Freezing one spin at a time: a lower bound for a 2×4 ladder in the Hubbard model

The eight sites have one orbital each, and the 10 bonds are 1–2–3–4, 5–6–7–8, 1–5, 2–6, 3–7 and 4–8. The Hamiltonian is H = −t Σ hᵢⱼ + U Σ nᵢ↑nᵢ↓, where hᵢⱼ = Σσ (c†ᵢσ cⱼσ + h.c.) hops along a bond. Here t = 1 and U = 3, so energies are in units of t.

We bound E₀, the lowest energy of this finite lattice model with six electrons, from below using only 8×8 matrices.

Bounds are rounded outwards (lower ones down, upper ones up), unless marked “about”. Gaps and percentages come from the printed numbers.

The one-electron levels are ±2.618, ±1.618, ±0.618 and ±0.382, so six free electrons close a shell below a gap of 0.236. Minimizing the one-body part and the interaction separately gives about −9.71. From above, the best determinant found, which breaks spin symmetry with |n↑ − n↓| up to 0.50, gives −6.667 and a Lanczos vector of spin 0 over 3136 determinants gives E₀ ≤ −7.309, a correlation energy of 0.642.

Every multiplet has a state with three electrons of each spin. Write H = H↑ + H↓, where H↑ has the up spins' one-body terms and half of the interaction. The down electrons don't move in H↑ (a Falicov–Kimball model), so its minimum is found by freezing them on three sites, raising those by 1.5, and filling the lowest three levels. H↓ has the same minimum. There are 56 patterns, in 14 symmetry classes, and all were bounded in interval arithmetic in <0.01 s. These are the lowest eight and the highest two. A bond is cut if just one of its ends holds a frozen electron.

frozen on | equivalent patterns | bonds cut | moving electrons there | energy ≥
{1, 4, 5} | 4 | 4 | 0.40 | −3.8921
{1, 4, 6} | 4 | 7 | 0.44 | −3.8801
{1, 3, 5} | 4 | 5 | 0.39 | −3.8553
{2, 3, 5} | 4 | 6 | 0.44 | −3.8427
{1, 2, 4} | 4 | 5 | 0.43 | −3.7683
{3, 4, 5} | 4 | 5 | 0.40 | −3.7492
{1, 2, 5} | 4 | 3 | 0.45 | −3.7414
{3, 4, 6} | 4 | 6 | 0.43 | −3.7397
{1, 3, 6} | 4 | 8 | 0.55 | −3.6421
{1, 2, 6} | 4 | 4 | 0.57 | −3.5941

With {1, 4, 5} frozen, the filled levels are −2.421, −1.065 and −0.406, and the next is 0.301. Before rounding, the filled levels add up to the table's first energy, so E₀ ≥ 2×(−3.8921) = −7.7842. That closes 80% of the distance from −9.71 to the upper bound and leaves 74% of the correlation energy.

Nothing yet makes the frozen and the moving electrons share one density, as the two spins do at Sᶻ = 0 in any multiplet. Adding Σ wᵢ(nᵢ↑ − nᵢ↓) to H↑ and subtracting it from H↓ leaves H unchanged, and keeps the halves mirror images. A moving electron now pays wᵢ and a frozen one −wᵢ. The table gives mean densities per spin and site for the pattern above, each rounded on its own, and tuned values of w, with w₁ = 0.

equivalent sites | frozen | moving | trial state | w
1, 4, 5, 8 | 3/4 | 0.21 | 0.37 | 0
2, 3, 6, 7 | 0 | 0.54 | 0.38 | 0.03

lowest patterns now | bonds cut | filled levels' sum ≥ | Σw over the pattern | energy ≥
{2, 3, 5} | 6 | −3.8036 | 0.06 | −3.8636
{1, 4, 6} | 7 | −3.8318 | 0.03 | −3.8618
{1, 3, 5} | 5 | −3.8013 | 0.03 | −3.8313
{1, 4, 5} | 4 | −3.8277 | 0 | −3.8277
{3, 4, 6} | 6 | −3.6965 | 0.06 | −3.7565
{2, 4, 6} | 6 | −3.6887 | 0.06 | −3.7487

So E₀ ≥ 2×(−3.8636) = −7.7272, and the gap shrinks by 12%, to 65% of the correlation energy. For other U and electron numbers N the same steps give:

U | N | a lowest pattern at w = 0 | bonds cut | E₀ ≥ | with tuned w | E₀ ≤ (determinant)
−4 | 6 | {1, 3, 6} | 8 | −17.112 | −17.103 | −15.616
0.5 | 6 | {1, 4, 5} | 4 | −9.263 | −9.215 | −9.134
2 | 6 | {1, 4, 6} | 7 | −8.252 | −8.214 | −7.551
4 | 6 | {1, 4, 5} | 4 | −7.437 | −7.332 | −5.939
8 | 6 | {1, 4, 5} | 4 | −6.686 | −6.520 | −4.499
16 | 6 | {1, 4, 5} | 4 | −6.183 | −6.046 | −4.246
3 | 2 | {1} | 2 | −5.113 | −4.955 | −4.802
3 | 4 | {1, 5} | 2 | −7.565 | −7.527 | −6.972
3 | 8 | {2, 4, 5, 7} | 10 | −6.641 | −6.641 | −5.241
3 | 10 | {1, 2, 3, 6, 7} | 4 | −1.785 | −1.728 | −0.667
3 | 12 | {1, 2, 3, 5, 6, 7} | 2 | 4.435 | 4.473 | 5.028